Is there a complete gap above band 1 of a centred rectangular lattice with plane group cm?

An atom in the infinite continuum has H = −∇² + V with

V = 0.8 cos x sin y + 0.8 sin 2y.

The coordinates are the phases bᵢ·r of the conventional cell's reciprocal basis, so ∇² = ∂x² + 0.5∂y², with energies in units of ħ²b₁²/2m. Reciprocal vectors G = (h, j) have integer entries with h + j even, and |G|² = h² + 0.5j². Bound Δ = min E₂(k) − max E₁(k), over the whole Brillouin zone of the primitive cell.

Bounds are rounded outwards (lower ones down, upper ones up), and squared distances are rounded up. Percentages and bounds on Δ come from the printed numbers, unless marked “before rounding” or “by slope”.

Term by term V ≥ −(0.8×1 + 0.8×1) = −1.6, and subdividing the cell proves V ≥ v = −1.41. Treated as separate oscillators (uncertified), the wells give Δ ≈ 1.1.

well at (in units of π) | per primitive cell | V | curvatures κ | quanta √(2κ) | lowest level
(0, 1.70) | 1 | −1.41 | 0.644, 1.85 | 1.13, 1.92 | 0.12

Symmetry and time reversal leave 1/4 of the zone, a quadrilateral with corners Γ = (0, 0), (0, 1), (3/4, 0) and (1/4, 1), where |k|² ≤ 9/16. Plane waves up to a cutoff give upper bounds. On the rest H(k) ≥ d(G) = (|G| − |k|max)² − 1.41. If every d exceeds 1.1, subtracting Σ V|G⟩⟨G|V/(d − 1.1) over them (Schur) gives a lower matrix, whose levels below 1.1 are lower bounds at every k. Where a coarse search puts the edges, the two matrices give:

G² up to | waves | least d | E₁ at (3/4, 0) | E₂ at (1/2, 1/2)
4 | 9 | (√5.5 − 0.750)² − 1.41 ≈ 1.13 | [−5.769, −0.018] | [−4.650, 0.389]
9.5 | 23 | (√12 − 0.750)² − 1.41 ≈ 6.0 | [−0.06272, −0.06213] | [0.35701, 0.35747]
22 | 51 | (√24 − 0.750)² − 1.41 ≈ 15.8 | [−0.062431, −0.062430] | [0.357197, 0.357198]

With 51 waves, the symmetry points and corners show that Δ ≤ 0.358 + 0.063 = 0.421:

k | levels for V = 0 | E₁ | E₂
Γ | 0, 3/2 (×4) | [−0.260, −0.259] | [1.039, 1.040]
(1/2, 1/2) | 3/8 (×2) | [−0.094, −0.093] | [0.357, 0.358]
(0, 1) | 1/2 (×2) | [−0.081, −0.080] | [0.661, 0.662]
(3/4, 0) | 9/16 (×3) | [−0.063, −0.062] | [0.465, 0.466]

In between, use that H(k) − |k|² is affine in k. Cut the domain into six cells and freeze the lowest state of each centre. Its energy is at least E₁ and convex in k, so the corners prove E₁ ≤ 0.057, as the worst cell keeps the better bound that the same test gave on a larger cell, from which it was cut:

corners | top Ritz value there | bound kept from a larger cell
Γ, (0, 1), (1/8, 1/2) | −0.193, 0.077, −0.171 | 0.057 on Γ, (0, 1), (1/4, 1)
Γ, (3/8, 0), (1/2, 1/2) | −0.220, −0.150, 0.024 | –
Γ, (1/2, 1/2), (1/8, 1/2) | −0.217, 0.020, −0.164 | –
(1/8, 1/2), (0, 1), (1/4, 1) | −0.094, −0.043, −0.017 | –
(1/8, 1/2), (1/2, 1/2), (1/4, 1) | −0.121, −0.036, 0.018 | –
(3/8, 0), (3/4, 0), (1/2, 1/2) | −0.092, 0.032, −0.042 | –

For E₂, cut the domain afresh, and in each cell add to the lower matrix a large multiple of the projector on the centre's lowest state. That has rank one, so the least eigenvalue μ is still at most E₂. For any point c, μ − |k − c|² is concave in k, so its least value at the corners bounds the whole cell. With rounded entries this gives E₂ ≥ 0.280, as the worst cell keeps the better bound that the same test gave on a larger cell, from which it was cut:

corners | μ there | c | squared distance to c | least difference | bound kept from a larger cell
Γ, (0, 1), (1/4, 1) | 1.033, 0.593, 0.426 | (1/4, 1) | 0.563, 0.063, 0 | 0.426 | –
Γ, (3/8, 0), (1/4, 1/4) | 1.028, 0.490, 0.599 | (3/8, 0) | 0.141, 0, 0.047 | 0.490 | –
Γ, (1/2, 1/2), (1/8, 1/2) | 1.024, 0.253, 0.690 | (1/2, 1/2) | 0.375, 0, 0.141 | 0.253 | 0.280 on Γ, (1/2, 1/2), (1/4, 1)
(1/8, 1/2), (1/2, 1/2), (1/4, 1) | 0.646, 0.319, 0.451 | (0.46, 0.57) | 0.115, 0.005, 0.137 | 0.314 | –
(1/4, 1/4), (3/8, 0), (1/2, 1/2) | 0.590, 0.499, 0.296 | (1/2, 1/2) | 0.094, 0.141, 0 | 0.296 | –
(3/8, 0), (3/4, 0), (1/2, 1/2) | 0.449, 0.388, 0.347 | (0.6, 0.3) | 0.096, 0.068, 0.030 | 0.317 | –

Conversely, E₁ ≥ −0.060236 at about (0.695, 0.004), found by the bisection below, and E₂ ≤ 0.357198 at (1/2, 1/2), so Δ ≤ 0.417434. The slack is the distance to that, as a share of its size. Now bisect the worst cell repeatedly, each half keeping its parent's bound if that is better. Here the corner values and distances aren't rounded. For comparison, the last column uses only that √(E + 1.41) has slope at most 1 in k, with at least as many cells.

cells | max E₁ ≤ | min E₂ ≥ | Δ ≥ | slack | time | Δ ≥, by slope
2 + 2 | 0.184 | 0.148 | −0.036 | 109% | 14 ms | −1.785
6 + 6 | 0.057 | 0.280 | 0.223 | 47% | 55 ms | −0.948
24 + 24 | −0.038 | 0.351 | 0.389 | 6.8% | 0.2 s | −0.219
100 + 100 | −0.060201 | 0.357195 | 0.417396 | 0.0091% | 1.1 s | 0.168

So 0.417396 ≤ Δ ≤ 0.417434, and the gap is complete. Before rounding, the cutoff's uncertainty in the two levels behind the upper bound makes up under 1% of this interval. Discarding the cells whose bounds rule them out puts the maximum within 0.049 of (0.695, 0.004) and the minimum within 0.012 of (1/2, 1/2), up to symmetry, so the gap is indirect. The symmetry points and corners alone overestimate Δ by at least 0.357 + 0.062 − 0.4175 = 0.0015. The oscillator estimate is about 2.6 times the gap.

The same proof at other depths gives:

V scaled by | max E₁ | min E₂ | Δ
0.25 | [0.431, 0.432] | [0.406, 0.409] | [−0.026, −0.022]
0.5 | [0.282, 0.283] | [0.411, 0.412] | [0.128, 0.130]
0.75 | [0.118, 0.119] | [0.393, 0.394] | [0.274, 0.276]
1 | [−0.060236, −0.060201] | [0.357195, 0.357198] | [0.417396, 0.417434]

The gap opens between 0.25 and 0.5 times this depth.